Density-matrix bounds for MgCl as its bond stretches, (9e, 8o)

The bond length is set to r = 1.9, 2.23, 2.7, 3.2, 3.8 and 4.5 Å. At each point H is the Coulomb Hamiltonian of 9 electrons in the 8 natural orbitals of a ²A₁ CASSCF/cc-pVDZ solution, with 10 inner orbitals (6 a₁, 2 b₁, 2 b₂) kept full. This finite model is defined by its integrals in double precision, and its lower bounds say nothing about the continuum.

Orbitals at 2.23 Å (C2v labels; main atomic weights; outer means beyond the valence shells):
1 (a₁): Cl 3sσ
2 (b₁), 3 (b₂): Cl 3pπ
4 (a₁): σ on Cl; Cl 3p 86%, Cl 3s 8%
5 (a₁): σ on Mg; Mg 3s 77%, Mg 3p 17%
6 (a₁): outer Cl dσ
7 (b₁), 8 (b₂): outer Cl dπ

E(r) is H's lowest doublet eigenvalue, in millihartree (mEh) from −659.182 hartree. The correlation energy will mean its depth below Φ, the high-spin determinant of these orbitals with most weight in that state. How do the lower bounds hold up along this path, and what do they prove about its shape?

Energy bounds are rounded outwards (lower ones down, upper ones up). The gaps and percentages that follow come from the printed numbers.

⟨H⟩ is linear in the one- and two-electron density matrices (the moments), so its minimum under conditions that every state obeys is a lower bound, here certified in interval arithmetic. The minimizing moments are called the optimum. With annihilators a, occupations n = a†a and their total N, ⟨B†B⟩ ≥ 0 for any linear combination B of monomials aa (D), a†a† (Q) or a†a (G). For aaa (T1) or a†aa (T2), the three-electron terms cancel in ⟨B†B + BB†⟩ ≥ 0. With S_z = S = 1/2, the sum rules are ⟨X(N↑ − 5)⟩ = ⟨X(N↓ − 4)⟩ = ⟨XS₊⟩ = 0 for X = 1 or a†a.

Full CI gives the trial state Ψ (²A₁), which is numerically exact, so the gaps below are the lower bounds' own slack.
r | natural occupations | weight of Φ | correlation energy | E ≤
1.9 Å | 2.00 1.99 1.99 1.98 1.00 0.02 0.02 0.01 | 0.98 | 49.8 | −12.984
2.23 Å | 2.00 1.99 1.99 1.98 1.00 0.02 0.01 0.01 | 0.98 | 49.0 | −49.099
2.7 Å | 2.00 1.99 1.99 1.98 1.00 0.02 0.01 0.01 | 0.98 | 47.4 | −21.815
3.2 Å | 2.00 1.99 1.99 1.98 1.00 0.02 0.01 0.01 | 0.98 | 45.9 | 21.298
3.8 Å | 2.00 1.99 1.99 1.98 1.00 0.02 0.01 0.01 | 0.98 | 45.0 | 63.223
4.5 Å | 2.00 1.99 1.99 1.99 1.00 0.01 0.01 0.01 | 0.98 | 49.1 | 57.526

Lower bounds, with each gap as a share of the correlation energy:
r | DQ | DQG | DQG+T1 | DQG+T1+T2
1.9 Å | −219 (414%) | −18.32 (11%) | −14.695 (3.4%) | −13.050 (0.13%)
2.23 Å | −256 (422%) | −54.40 (11%) | −50.794 (3.5%) | −49.161 (0.13%)
2.7 Å | −223 (424%) | −27.26 (11%) | −23.550 (3.7%) | −21.870 (0.12%)
3.2 Å | −173.5 (424%) | 15.57 (12%) | 19.417 (4.1%) | 21.244 (0.12%)
3.8 Å | −130.4 (430%) | 56.99 (14%) | 61.04 (4.9%) | 63.164 (0.13%)
4.5 Å | −147 (417%) | 47.67 (20%) | 53.88 (7.4%) | 57.450 (0.15%)
mean seconds | 0.7 | 1.3 | 2.6 | 17

Next is the DQG optimum, uncertified. An eigenvalue is the least value of a condition's mean square over B with coefficients of norm 1 (– if above −10⁻⁵). At 4.5 Å another doublet is so close that the optimum may resemble a mixture of states.
r | DQG gap | largest difference from Ψ's occupations | T1 eigenvalue | T2 eigenvalue | gap closed by T1
1.9 Å | 5.336 | 0.0038 | −0.0040 | −0.0058 | 68%
2.23 Å | 5.301 | 0.0040 | −0.0042 | −0.0059 | 68%
2.7 Å | 5.445 | 0.0040 | −0.0040 | −0.0056 | 68%
3.2 Å | 5.728 | 0.0045 | −0.0038 | −0.0052 | 67%
3.8 Å | 6.233 | 0.0086 | −0.0036 | −0.0048 | 65%
4.5 Å | 9.856 | 0.24 | −0.0037 | −0.0055 | 63%

At 2.23 Å, Ψ has the leading weights |22221000⟩ 0.977, |21211110⟩ 0.0042, |22111101⟩ 0.0042 (digits are occupations of that point's natural orbitals, in order). The DQG optimum violates T2, for example on orbitals 2 [Cl 3pπ], 4 [σ on Cl], 6 [outer Cl dσ] and 7 [outer Cl dπ]. Take B₁ = a†₇↑a₇↓a₄↓ and B₂ = a†₆↑a₇↓a₂↓ (braces are anticommutators).
rounded mean of | Ψ | DQG
{B₁†, B₁} = n₄↓(1−n₇↑)n₇↓ + (1−n₄↓)n₇↑(1−n₇↓) = n₇↑ − n₄↓n₇↑ + n₄↓n₇↓ − n₇↑n₇↓ | 0.0030 | 0.0015
{B₂†, B₂} = n₂↓(1−n₆↑)n₇↓ + (1−n₂↓)n₆↑(1−n₇↓) | 0.0024 | −0.0006
{B₁†, B₂} = −[n₇↓ + (1−n₇↓)]a†₄↓a†₆↑a₇↑a₂↓ = −a†₄↓a†₆↑a₇↑a₂↓ | 0.0017 | 0.0026
The last column's −0.0006 for B₂ is already impossible, and the cross term makes it worse. For B = B₁ − B₂, ⟨B†B + BB†⟩ = 0.0015 − 0.0006 − 2×0.0026 = −0.0043, against 0.0020 in Ψ. Alone, this 2×2 block gives E ≥ −54.22, closing 3.4% of the gap.

That optimum also violates T1, for example on orbitals 2 [Cl 3pπ], 4 [σ on Cl], 6 [outer Cl dσ] and 7 [outer Cl dπ]. Take B₁ = a₆↑a₄↓a₂↑ and B₂ = a₇↑a₂↓a₂↑.
rounded mean of | Ψ | DQG
{B₁†, B₁} = n₂↑n₄↓n₆↑ + (1−n₂↑)(1−n₄↓)(1−n₆↑) = 1 − n₂↑ − n₄↓ − n₆↑ + n₂↑n₄↓ + n₂↑n₆↑ + n₄↓n₆↑ | 0.0044 | 0.0049
{B₂†, B₂} = n₂↑n₂↓n₇↑ + (1−n₂↑)(1−n₂↓)(1−n₇↑) | 0.0023 | −0.0004
{B₁†, B₂} = [n₂↑ + (1−n₂↑)]a†₄↓a†₆↑a₇↑a₂↓ = a†₄↓a†₆↑a₇↑a₂↓ | −0.0017 | −0.0026
The last column's −0.0004 for B₂ is already impossible, and the cross term makes it worse. For B = B₁ + 2B₂, ⟨B†B + BB†⟩ = 0.0049 − 4×0.0004 − 4×0.0026 = −0.0071, against 0.0068 in Ψ. Alone, this 2×2 block gives E ≥ −54.34, closing 1.1% of the gap.

At 4.5 Å, where the DQG gap is largest in mEh, Ψ has the leading weights |22221000⟩ 0.978, |22211001⟩ 0.0045, |21212100⟩ 0.0033. The DQG optimum violates T1, for example on orbitals 4 [Cl 3sσ], 5 [Cl 3pσ] and 8 [outer Cl dσ]. Take B₁ = a₈↓a₈↑a₅↓ and B₂ = a₈↓a₅↓a₄↑.
rounded mean of | Ψ | DQG
{B₁†, B₁} = n₅↓n₈↑n₈↓ + (1−n₅↓)(1−n₈↑)(1−n₈↓) = 1 − n₅↓ − n₈↑ − n₈↓ + n₅↓n₈↑ + n₅↓n₈↓ + n₈↑n₈↓ | 0.9840 | 0.7393
{B₂†, B₂} = n₄↑n₅↓n₈↓ + (1−n₄↑)(1−n₅↓)(1−n₈↓) | 0.0015 | −0.0005
{B₁†, B₂} = −[n₅↓n₈↓ − (1−n₅↓)(1−n₈↓)]a†₈↑a₄↑ = (1 − n₅↓ − n₈↓)a†₈↑a₄↑ | −0.0273 | −0.0297
The last column's −0.0005 for B₂ is already impossible, and the cross term makes it worse. For B = B₁ + 15B₂, ⟨B†B + BB†⟩ = 0.7393 − 225×0.0005 − 30×0.0297 = −0.2642, against 0.5025 in Ψ. Alone, this 2×2 block gives E ≥ 47.80, closing 1.3% of the gap.

That optimum also violates T2, for example on orbitals 2, 3 [Cl 3pπ], 4 [Cl 3sσ] and 8 [outer Cl dσ]. Take B₁ = a†₈↑a₃↓a₂↓ and B₂ = a†₄↑a₃↓a₂↓.
rounded mean of | Ψ | DQG
{B₁†, B₁} = n₂↓n₃↓(1−n₈↑) + (1−n₂↓)(1−n₃↓)n₈↑ = n₈↑ + n₂↓n₃↓ − n₂↓n₈↑ − n₃↓n₈↑ | 0.9843 | 0.7341
{B₂†, B₂} = n₂↓n₃↓(1−n₄↑) + (1−n₂↓)(1−n₃↓)n₄↑ | 0.0023 | −0.0003
{B₁†, B₂} = −[n₂↓n₃↓ − (1−n₂↓)(1−n₃↓)]a†₄↑a₈↑ = (1 − n₂↓ − n₃↓)a†₄↑a₈↑ | 0.0278 | 0.0314
The last column's −0.0003 for B₂ is already impossible, and the cross term makes it worse. For B = B₁ − 14B₂, ⟨B†B + BB†⟩ = 0.7341 − 196×0.0003 − 28×0.0314 = −0.2039, against 0.6567 in Ψ. Alone, this 2×2 block gives E ≥ 47.74, closing 0.7% of the gap.

One point's lower bound and another's upper bound enclose E(4.5 Å) − E(2.23 Å), which the trial energies put at 106.625.
conditions | at least | at most | width over that
DQG | 47.67 − (−49.099) = 96.769 | 57.526 − (−54.40) = 111.926 | 14%
DQG+T1 | 53.88 − (−49.099) = 102.979 | 57.526 − (−50.794) = 108.32 | 5.0%
DQG+T1+T2 | 57.450 − (−49.099) = 106.549 | 57.526 − (−49.161) = 106.687 | 0.13%
DQG proves that 2.23 Å is the lowest of these points in this orbital space, whereas DQ cannot rule out 1.9 Å, 2.7 Å, 3.2 Å, 3.8 Å or 4.5 Å.